Lowest level of a polyomino of 16 squares with free and hard walls

A B · · ·
C D · · ·
E F G H I
J K L · M
N O P · ·

In the union of these 16 unit squares, a particle has the energy ∫|∇ψ|² + ∮αψ², so that ∂ψ/∂n + αψ = 0 on the boundary. Here α = ∞ (hard, ψ = 0) along the right of LP and the left of M; and α = 0 (free, or Neumann) on every other wall. Bound the lowest eigenvalue λ, in the continuum. How does λ respond to a change of one wall?

Bounds are rounded outwards (lower ones down, upper ones up). Gaps come from the printed bounds.

Along a straight run of squares, the energy per unit probability is at least the lowest level of an interval with the same length and end coefficients.

direction | runs | length | α at the ends | level ≥
along x | AB, CD | 2 | 0, 0 | 0
along x | EFGHI | 5 | 0, 0 | 0
along x | JKL, NOP | 3 | 0, ∞ | 0.274
along x | M | 1 | 0, ∞ | 2.467
along y | ACEJN, BDFKO | 5 | 0, 0 | 0
along y | GLP | 3 | 0, 0 | 0
along y | H | 1 | 0, 0 | 0
along y | IM | 2 | 0, 0 | 0

No square's two runs are cheaper than A's, so slicing gives only λ ≥ 0.

From above, try a piecewise bilinear ψ with these corner values:

18 18 18  ·  ·  ·
17 17 16  ·  ·  ·
15 14 10  3  0  0
12 11  7  0  0  0
10  9  5  0  0  0
10  8  5  0  ·  ·

Summed over A to P, ∫|∇ψ|² = (6 + 16 + 40 + 168 + 60 + 150 + 348 + 36 + 0 + 30 + 120 + 226 + 0 + 16 + 76 + 150)/6 = 721/3 and ∫ψ² = (11028 + 10720 + 8950 + 7392 + 6114 + 4044 + 1074 + 36 + 0 + 3984 + 2364 + 436 + 0 + 3088 + 1678 + 300)/36 = 15302/9. So λ ≤ 309/2186 ≤ 0.1414.

Hersch's method gives each shared edge its own number p, and adds p∫ψ² over that edge to the energy on one side and −p∫ψ² on the other, which changes nothing in total. Each square then separates into intervals with these Robin coefficients at their ends (α at walls), and λ is at least the lowest square's level. The table gives each interval's two coefficients and its ground state, with rounded constants and coordinates measured within the square, and adds up the exact levels, each rounded down.

square | x ends: ground state | y ends: ground state | level ≥
A | (0, 0.009): cos(0.0947x) | (0.108, 0): cos(0.323(1−y)) | 0.008 + 0.104 = 0.112
B | (−0.009, 0): cosh(0.0950(1−x)) | (0.127, 0): cos(0.349(1−y)) | −0.010 + 0.121 = 0.111
C | (0, 0.06): cos(0.243x) | (0.183, −0.108): cos(0.232y − 0.67) | 0.058 + 0.053 = 0.111
D | (−0.06, 0): cosh(0.247(1−x)) | (0.361, −0.127): cos(0.418y − 0.71) | −0.062 + 0.174 = 0.112
E | (0, 0.133): cos(0.357x) | (0.206, −0.183): sinh(0.121y + 0.67) | 0.127 − 0.015 = 0.112
F | (−0.133, 0.587): cos(0.571x + 0.23) | (0.245, −0.361): cosh(0.461y + 0.59) | 0.325 − 0.213 = 0.112
G | (−0.587, 0.318): cosh(0.706(1−x) + 0.48) | (0.779, 0): cos(0.783(1−y)) | −0.499 + 0.612 = 0.113
H | (−0.318, 0.651): sin(0.337(1−x) + 0.48) | (0, 0): 1 | 0.113
I | (−0.651, 0): cosh(0.905(1−x)) | (1.398, 0): cos(0.966(1−y)) | −0.820 + 0.933 = 0.113
J | (0, 0.236): cos(0.467x) | (0.13, −0.206): cosh(0.325y + 0.42) | 0.218 − 0.106 = 0.112
K | (−0.236, 0.635): cos(0.469x + 0.47) | (0.186, −0.245): cosh(0.327y + 0.65) | 0.219 − 0.107 = 0.112
L | (−0.635, ∞): sin(1.01(1−x)) | (0.189, −0.779): cosh(0.952y + 0.20) | 1.018 − 0.906 = 0.112
M | (∞, 0): sin(πx/2) | (0, −1.398): cosh(1.53y) | 2.467 − 2.355 = 0.112
N | (0, 0.272): cos(0.499x) | (0, −0.13): cosh(0.369y) | 0.249 − 0.136 = 0.113
O | (−0.272, 0.892): sin(0.558(1−x) + 0.56) | (0, −0.186): cosh(0.445y) | 0.311 − 0.199 = 0.112
P | (−0.892, ∞): sin(0.563(1−x)) | (0, −0.189): cosh(0.449y) | 0.317 − 0.202 = 0.115

Hence λ ≥ 0.111, set by B and C. Subdividing tightens this. Each row below uses the optimal p on its grid for the lower bound, and Rayleigh–Ritz with piecewise biquadratic functions for the upper one. Graded parts grow as 1:3:5:… from both ends.

parts per side | numbers p | functions | lower | upper | gap/upper | time
1 | 21 | 79 | 0.113 | 0.130 | 13% | 10 ms
2 equal | 106 | 287 | 0.1176 | 0.1275 | 7.8% | 30 ms
4 graded | 468 | 1087 | 0.1218 | 0.1260 | 3.3% | 70 ms
8 graded | 1960 | 4223 | 0.1236 | 0.1253 | 1.4% | 0.2 s
16 graded | 8016 | 16639 | 0.12439 | 0.12506 | 0.54% | 1.0 s

With a single wall changed, the same two methods give these enclosures of λ, for seven of the ten walls.

wall | α | lower | upper
left of M | ∞ → 0 | 0.1108 | 0.1132
right of LP | ∞ → 0 | 0.02840 | 0.02913
bottom of H | 0 → ∞ | 0.1294 | 0.1297
bottom of NOP | 0 → ∞ | 0.1669 | 0.1679
top of GHI | 0 → ∞ | 0.1880 | 0.1937
bottom of M | 0 → ∞ | 0.1242 | 0.1252
left of ACEJN | 0 → ∞ | 0.7468 | 0.7564